Freezing one spin at a time: a lower bound for a ring of 15 sites in the Hubbard model

The 15 sites have one orbital each, and the 15 bonds are 1–2–…–15 and 1–15. The Hamiltonian is H = −t Σ hᵢⱼ + U Σ nᵢ↑nᵢ↓, where hᵢⱼ = Σσ (c†ᵢσ cⱼσ + h.c.) hops along a bond. Here t = −1 and U = 6, so energies are in units of |t|.

We bound E₀, the lowest energy of this finite lattice model with 14 electrons, from below using only 15×15 matrices.

Bounds are rounded outwards (lower ones down, upper ones up), unless marked “about”. Percentages come from the printed numbers.

The one-electron levels are −1.9563 (twice), −1.6180 (twice), −1 (twice), −0.2091 (twice), 0.6180 (twice), 1.3383 (twice), 1.8271 (twice) and 2, so 14 free electrons leave an open shell, with two in the two orbitals at −0.2091. Minimizing the one-body part and the interaction separately gives about −18.72. From above, the best determinant found, which breaks spin symmetry with |n↑ − n↓| up to 0.89, gives −5.723 and a matrix-product state of bond dimension 200 gives E₀ ≤ −7.765, a correlation energy of 2.042.

Every multiplet has a state with seven electrons of each spin. Write H = H↑ + H↓, where H↑ has the up spins' one-body terms and half of the interaction. The down electrons don't move in H↑ (a Falicov–Kimball model), so its minimum is found by freezing them on seven sites, raising those by 3, and filling the lowest seven levels. H↓ has the same minimum. There are 6,435 patterns, in 232 symmetry classes, and all were bounded in interval arithmetic in 0.01 s. These are the lowest eight and the highest two. A bond is cut if just one of its ends holds a frozen electron.

frozen on | equivalent patterns | bonds cut | moving electrons there | energy ≥
{1, 3, 5, 6, 8, 10, 12} | 30 | 12 | 0.74 | −4.5552
{1, 3, 4, 6, 8, 10, 12} | 30 | 12 | 0.74 | −4.5539
{1, 2, 4, 6, 8, 10, 12} | 30 | 12 | 0.73 | −4.5387
{1, 3, 5, 7, 9, 11, 13} | 15 | 14 | 0.79 | −4.4851
{1, 2, 4, 6, 8, 10, 11} | 15 | 10 | 0.70 | −4.3755
{1, 2, 4, 6, 8, 9, 11} | 30 | 10 | 0.70 | −4.3750
{1, 2, 4, 6, 7, 9, 11} | 30 | 10 | 0.70 | −4.3750
{1, 3, 4, 6, 8, 9, 11} | 15 | 10 | 0.69 | −4.3729
{1, 2, 3, 4, 9, 10, 11} | 15 | 4 | 0.88 | −3.0562
{1, 2, 3, 4, 5, 6, 7} | 15 | 2 | 1.21 | −2.8363

With {1, 3, 5, 6, 8, 10, 12} frozen, the filled levels are −1.553, −0.908, −0.800, −0.636, −0.364, −0.250 and −0.043, and the next is 1.220. Before rounding, the filled levels add up to the table's first energy, so E₀ ≥ 2×(−4.5552) = −9.1104. That closes 88% of the distance from −18.72 to the upper bound and leaves 66% of the correlation energy. A term Σ wᵢ(nᵢ↑ − nᵢ↓) can be moved from one half to the other, but all sites are equivalent and the bound is concave in w, so that gains nothing. For other U and electron numbers N the same steps give:

U | N | a lowest pattern at w = 0 | bonds cut | E₀ ≥ | E₀ ≤ (determinant)
−4 | 14 | {1, 3, 5, 7, 9, 11, 13} | 14 | −37.756 | −34.658
0.5 | 14 | {1, 3, 5, 7, 9, 11, 13} | 14 | −17.318 | −17.115
2 | 14 | {1, 3, 5, 7, 9, 11, 13} | 14 | −13.948 | −12.392
4 | 14 | {1, 3, 5, 6, 8, 10, 12} | 12 | −10.962 | −7.863
8 | 14 | {1, 3, 5, 6, 8, 10, 12} | 12 | −7.889 | −4.586
16 | 14 | {1, 3, 4, 6, 8, 9, 11} | 10 | −5.595 | −3.115
6 | 8 | {1, 2, 3, 4} | 2 | −12.446 | −9.566
6 | 10 | {1, 2, 3, 4, 5} | 2 | −12.647 | −8.889
6 | 12 | {1, 2, 4, 5, 7, 8} | 6 | −11.200 | −7.439
6 | 16 | {1, 3, 5, 6, 7, 9, 11, 13} | 12 | −3.111 | 0.277
6 | 18 | {1, 2, 3, 4, 5, 6, 7, 10, 13} | 6 | 6.802 | 10.561
6 | 20 | {1, 2, 3, 4, 5, 6, 7, 8, 9, 10} | 2 | 17.350 | 21.110